Energy bounds for the spin-1 Heisenberg chain with bonds from the substitution A → ABB, B → AAA

An infinite chain has spins Sₙ of length 1 (ħ = 1). A bond of type A adds Sₙ·Sₙ₊₁ to H, and one of type B adds −2 Sₙ·Sₙ₊₁. The letters are those of the infinite word that A → ABB, B → AAA generates. Bound the ground-state energy per site, e.

Bounds are rounded outwards (lower ones down, upper ones up). Gaps come from the printed bounds.

The word begins ABBAAAAAAABBABBABBABBABB. The letter counts transform by [[1, 3], [2, 0]], with leading eigenvalue 3, so A and B have frequencies 3/5 and 2/5. Counting longer words in the substituted ones gives theirs likewise. Share each term equally among the windows of three spins that hold it. H is the sum of the windows' operators, so e is at least the mean of their lowest levels.

bonds | frequency | operator | lowest level
AA | 2/5 | 0.5 S₁·S₂ + 0.5 S₂·S₃ | −1.5
AB | 1/5 | 0.5 S₁·S₂ − S₂·S₃ | −1.7924
BA | 1/5 | −S₁·S₂ + 0.5 S₂·S₃ | −1.7924
BB | 1/5 | −S₁·S₂ − S₂·S₃ | −2

So e ≥ −1.7170.

On four spins equal shares give −1.7116. Shares may depend on the word, if they still add up along the chain. These optimized and rounded ones do better:

bonds | frequency | operator | lowest level
AAA | 1/3 | 0.25 S₁·S₂ + 0.5 S₂·S₃ + 0.25 S₃·S₄ | −1.5
AAB | 1/15 | 0.25 S₁·S₂ + 0.5 S₂·S₃ − S₃·S₄ | −2.0428
ABB | 1/5 | 0.25 S₁·S₂ − 0.75 S₂·S₃ − 0.25 S₃·S₄ | −1.3716
BAA | 1/15 | −S₁·S₂ + 0.5 S₂·S₃ + 0.25 S₃·S₄ | −2.0428
BAB | 2/15 | −S₁·S₂ + 0.5 S₂·S₃ − S₃·S₄ | −2.7733
BBA | 1/5 | −0.25 S₁·S₂ − 0.75 S₂·S₃ + 0.25 S₃·S₄ | −1.3716

So e ≥ −1.6908.

On five spins equal shares give −1.6755. These optimized and rounded ones do better:

bonds | frequency | operator | lowest level
AAAA | 4/15 | 0.2 S₁·S₂ + 0.3 S₂·S₃ + 0.3 S₃·S₄ + 0.2 S₄·S₅ | −1.4396
AAAB | 1/15 | 0.2 S₁·S₂ + 0.4 S₂·S₃ + 0.6 S₃·S₄ − 1.3 S₄·S₅ | −2.9794
AABB | 1/15 | 0.1 S₁·S₂ + 0.2 S₂·S₃ − 0.4 S₃·S₄ − 0.3 S₄·S₅ | −1.1105
ABBA | 1/5 | 0 | 0
BAAA | 1/15 | −1.3 S₁·S₂ + 0.6 S₂·S₃ + 0.4 S₃·S₄ + 0.2 S₄·S₅ | −2.9794
BABB | 2/15 | −0.7 S₁·S₂ + 0.5 S₂·S₃ − S₃·S₄ − 0.3 S₄·S₅ | −2.7303
BBAA | 1/15 | −0.3 S₁·S₂ − 0.4 S₂·S₃ + 0.2 S₃·S₄ + 0.1 S₄·S₅ | −1.1105
BBAB | 2/15 | −0.3 S₁·S₂ − S₂·S₃ + 0.5 S₃·S₄ − 0.7 S₄·S₅ | −2.7303

So e ≥ −1.6573.

From above, cut the chain into blocks in symmetrized ground states, so that cut bonds average to zero. For example, open blocks have ground energies −2.000 for A, −2.000 for B, −4.646 for AAA, −4.827 for AAB, −5.507 for ABB and −5.547 for BAB. Optimized cuts give e ≤ −0.999 for blocks of up to 2 spins, −1.300 for 4, −1.424 for 6, −1.456 for 8 and −1.491 for 10. With up to six, the main blocks are BBABB (40% of the spins), AAABB (20%) and BBAAA (20%). After 6 substitutions A and B become blocks of 729 and 729 spins that tile the chain with the frequencies of A and B. On them, matrix-product states of bond dimension 16 have energies of at most −1160.10 and −1198.93, so the mean energy over the mean length gives e ≤ −1.612.

In the optimized lower bounds below, each window may pass to the next any operator on their common spins, which can beat the shares printed above. A gap is the distance to −1.612, as a fraction of |e| ≈ 1.612.

spins | words | equal shares | gap | optimized | gap | time
3 | 4 | −1.7170 | 6.5% | −1.7170 | 6.5% | 0.3 s
4 | 6 | −1.7116 | 6.2% | −1.6901 | 4.8% | 0.7 s
5 | 8 | −1.6755 | 3.9% | −1.653 | 2.5% | 2 s
6 | 10 | −1.673 | 3.8% | −1.646 | 2.1% | 11 s

Hence −1.646 ≤ e ≤ −1.612. The lower bound comes from the optimized windows of six spins in this table, by a separate certificate that is not printed.